A pentagon in the magnetic field B = 2

The vertices are (0, 0), (5, 0), (4, 2), (1, 2) and (0, 1). Bound the lowest eigenvalue λ₁ of the continuum (−i∇ − A)², with curl A = B and hard walls.

Bounds, including that on |A|, are rounded outwards (lower ones down, upper ones up). Percentages come from the printed bounds.

The flux is 2×8.5/2π = 2.71 quanta. Take A = B(−0.8y + 0.8, 0.2x − 0.5).

corner | A/B | squared
(0, 0) | (0.8, −0.5) | 0.89
(5, 0) | (0.8, 0.5) | 0.89
(4, 2) | (−0.8, 0.3) | 0.73
(1, 2) | (−0.8, −0.3) | 0.73
(0, 1) | (0, −0.5) | 0.25

So |A| ≤ 0.944B, and by the triangle inequality no √λₙ moves faster than 0.944 per unit of B. If the bound so carried for level n exceeds Ritz value n − 1, Lehmann–Goerisch restores tight lower bounds below n. Each step thus spends at least one level. At B = 0, where Lehmann–Goerisch starts the chain from Liu's bound on a higher level, 3.0542 ≤ λ₁ ≤ 3.0543. Each row carries one bound to the next field, checks it against the Ritz value below it, and encloses λ₁ there.

at the old B | new B | carried bound | Ritz | λ₁
λ₁₆ ≥ 29.57 | 0.1 | (√29.57 − 0.0944)² ≥ 28.55 | λ₁₅ ≤ 28.37 | 3.055 to 3.056
λ₁₅ ≥ 28.21 | 0.14 | (√28.21 − 0.03776)² ≥ 27.81 | λ₁₄ ≤ 27.60 | 3.056 to 3.057
λ₁₄ ≥ 27.34 | 0.36 | (√27.34 − 0.20768)² ≥ 25.21 | λ₁₃ ≤ 25.04 | 3.067 to 3.068
λ₁₃ ≥ 24.88 | 0.5 | (√24.88 − 0.13216)² ≥ 23.57 | λ₁₂ ≤ 23.46 | 3.080 to 3.081
λ₁₂ ≥ 23.34 | 0.56 | (√23.34 − 0.05664)² ≥ 22.79 | λ₁₁ ≤ 22.59 | 3.086 to 3.087
λ₁₁ ≥ 22.53 | 0.6 | (√22.53 − 0.03776)² ≥ 22.17 | λ₁₀ ≤ 22.09 | 3.091 to 3.092
λ₁₀ ≥ 21.93 | 1.02 | (√21.93 − 0.39648)² ≥ 18.37 | λ₉ ≤ 18.20 | 3.161 to 3.162
λ₉ ≥ 18.15 | 1.14 | (√18.15 − 0.11328)² ≥ 17.19 | λ₈ ≤ 17.06 | 3.188 to 3.189
λ₈ ≥ 17.00 | 1.56 | (√17.00 − 0.39648)² ≥ 13.88 | λ₇ ≤ 13.81 | 3.303 to 3.304
λ₇ ≥ 13.73 | 1.6 | (√13.73 − 0.03776)² ≥ 13.45 | λ₆ ≤ 13.40 | 3.316 to 3.317
λ₆ ≥ 13.30 | 1.86 | (√13.30 − 0.24544)² ≥ 11.57 | λ₅ ≤ 11.52 | 3.406 to 3.407
λ₅ ≥ 11.48 | 2 | (√11.48 − 0.13216)² ≥ 10.60 | λ₄ ≤ 9.910 | 3.46022 to 3.46028

After 12 steps with 666 quintic functions (2.5 s), 3.46022 ≤ λ₁ ≤ 3.46028, a width of 0.015% of the magnetic shift, which is about 3.46028 − 3.0542 = 0.40608. Also 4.878 ≤ λ₂ ≤ 4.879 and 7.096 ≤ λ₃ ≤ 7.097. The Landau bound λ₁ ≥ B reaches 58% of λ₁, and the diamagnetic bound, which is the field-free 3.0542, reaches 88%. Uncertified, the field-free state has the position covariance C ≈ [0.567, 0.003; 0.003, 0.130], so its shift B² det C/tr C ≈ 0.423 in the best linear gauge is 1.04 times the true one.